Error bounds on the dipole moment μ_z of quartet VS

VS has a bond of 2.05 Å, with z pointing from V to S. Ĥ is the Coulomb Hamiltonian of 9 electrons (30 more are frozen) in 9 orbitals: 10σ² 4π⁴ 11σ¹ 1δ² of Hartree–Fock (ROHF) in def2-TZVP, and the 3 virtual combinations closest to the MINAO space. Its rounded integrals define a finite-basis problem, not the continuum one. Energies are in mEh, with totals counted from E(ROHF) = −1340.405 Eh. The spin-averaged Fock levels are 10σ −336 (81% on S), 4π −301 (89% on S), 11σ −112 (98% on V), 1δ −81 (100% on V), 12σ 79 (75% on V) and 5π 207 (89% on V). Percentages are uncertified weights of orbitals on atoms and, below, of vectors in excitations i → a of the ROHF determinant (only the largest are listed).

ψ is the lowest of 1472 ⁴A₂ states (in C₂v), and A is the dipole moment μ_z, Σqz over all charges q, about the centre of nuclear charge (in D). Operators are projected on these states. Enclose ⟨A⟩ in ψ from the means E, a and standard deviations σ, Δ of Ĥ, A in trial states φ: configuration interaction truncated by excitation rank. A sharp floor under the second level may be used. Bounds are rounded outwards. Widths are taken from the printed bounds; other table entries, intermediate steps and diagnostics use unrounded values.

As an exception, ratios quoted in the text come from the printed numbers. Bounds on sin θ are rounded up, and the worst-case cos θ down.

The one-electron matrix of A has the rounded eigenvalues −6.5, −5.13 (×2), 3.94, 3.96 (×2), 4.06 (×2), 5.48, and the frozen electrons add 4.74. Filling the unrounded ones from either end with 6 up spins and 3 down spins gives A₋ = −17 ≤ A ≤ A₊ = 43.8. Shell by shell, ROHF gives 4.735 (frozen electrons) − 2×4.418 (10σ) − 4×4.346 (4π) + 3.859 (11σ) + 2×4.061 (1δ) ≈ −9.5. The determinant's Δ² = 2×4.44² (10σ → 12σ) + 4×2.55² (4π → 5π) + 0.904² (10σ → 11σ) + … ≈ 8.14², and its σ² = 159² is 37% 4π² → 5π², 33% 10σ 4π → 12σ 5π and 10% 10σ² → 12σ². The second ⁴A₂ level (48% 1δ → 12σ), rounded down, is β = 35. A verified Cholesky factorization of Ĥ − β plus a rank-one term proves that only ψ lies below it (this step needs the whole matrix, and is not timed below).

Write ψ = φ cos θ + χ sin θ, with χ ⊥ φ. Any admixture of levels above β adds to the spread of φ's energy, so (Temple, Eckart) tan θ ≤ σ/(β − E), which for CISDT is 30.44/(35 + 52.7): at worst, sin θ = 0.328 and cos θ = 0.9446. If B ⪰ 0 has mean b in φ, Cauchy–Schwarz gives ⟨B⟩ ≥ ⟨ψ|B|φ⟩²/b ≥ (b cos θ − Δ sin θ)²/b for a positive bracket (Weinhold). Here a = −6.82 and Δ = 6.789. For B = A + 17 the bracket is 10.18×0.9446 − 6.789×0.328 = 7.39, so ⟨A⟩ ≥ −17 + 7.39²/10.18 ≈ −11.7. For B = 43.8 − A the bracket is 50.62×0.9446 − 6.789×0.328 = 45.59, so ⟨A⟩ ≤ 43.8 − 45.59²/50.62 ≈ 2.8.

The same steps for each trial state, with the milliseconds taken to find it, give:
φ | dimension | ms | E | σ | a | Δ | sin θ ≤ | lower | upper
ROHF | 1 | <0.1 | 0.0 | 159 | −9.51 | 8.14 | 0.977 | A₋ | 43.6
CIS | 17 | 0.3 | −7.4 | 165 | −8.90 | 8.35 | 0.969 | A₋ | 43.4
CISD | 154 | 2 | −45.4 | 102 | −6.77 | 7.37 | 0.787 | A₋ | 31.0
CISDT | 610 | 40 | −52.7 | 30.4 | −6.82 | 6.79 | 0.328 | −11.7 | 2.8
CISDTQ | 1165 | 220 | −53.4 | 17.4 | −6.77 | 6.77 | 0.194 | −9.6 | −2.3
CISDTQ5 | 1429 | 330 | −53.5 | 5.51 | −6.76 | 6.76 | 0.0622 | −7.7 | −5.7

The ROHF value, −9.51, is first excluded by CISDTQ5, and that proves that correlation in this space raises ⟨A⟩ by 1.8 to 3.9 D. ⟨A⟩ is negative, as CISDTQ is the first to prove, so that the S end is the negative one. The width at CISDTQ5 is 73% of 2.75, the distance from ROHF's −9.51 to the uncertified true −6.76.

Diagonalization (uncertified) gives E₀ = −53.55 and ⟨A⟩ = −6.755, and locates the slack. For some of the trial states, the table compares the bound on sin θ that an exact E₀ would allow with the true value, and then shows what the error χ is made of and how much it changes ⟨A⟩:
φ | E − E₀ | Eckart's √((E − E₀)/(β − E₀)) | true sin θ | χ | cosine of χ and (A − a)φ | linear term, sin 2θ ⟨χ, Aφ⟩ | ⟨A⟩ − a
CISDT | 0.80 | 0.095 | 0.042 | 59% quadruples | 0.091 | 0.052 | 0.060
CISDTQ | 0.14 | 0.041 | 0.011 | 76% 5-fold excitations | 0.12 | 0.017 | 0.019
CISDTQ5 | 0.0089 | 0.011 | 0.0018 | 87% 6-fold excitations | 0.042 | 0.0010 | 0.0011

At CISDTQ, the bound on sin θ is 18 times the truth: it allows for an error only 88.5 above E₀, while the root-mean-square excitation is 1650. For CISDTQ, (A − a)φ is 79% singles and χ mainly 5-fold excitations, and taking the two as parallel overstates the linear term 8.3-fold.

With CISDTQ5's sin θ ≤ 0.0622, other observables are bounded too:
observable | range | ROHF | a | Δ | lower | upper
number of promoted electrons, the total occupation of the orbitals that ROHF leaves empty | [0, 6] | 0 | 0.34 | 0.700 | 0.26 | 0.46
spatial extent, Σr² over the 9 active electrons, about the centre of nuclear charge (in a₀²) | [51, 104.5] | 77.3 | 78.6 | 6.28 | 77.7 | 79.6

Varying V–S, with new orbitals, CISDTQ5 gives:
V–S | β − E | σ | sin θ ≤ | range | a | Δ | lower | upper
1.80 Å | 114 | 7.82 | 0.0685 | [−15.7, 39.6] | −4.7 | 6.74 | −5.7 | −3.6
2.05 Å | 89 | 5.51 | 0.0622 | [−17, 43.8] | −6.8 | 6.76 | −7.7 | −5.7
2.30 Å | 62 | 3.93 | 0.0632 | [−18.9, 47.7] | −8.2 | 6.85 | −9.1 | −7.0
2.50 Å | 46 | 2.89 | 0.0629 | [−20.9, 50.7] | −8.9 | 6.87 | −9.8 | −7.7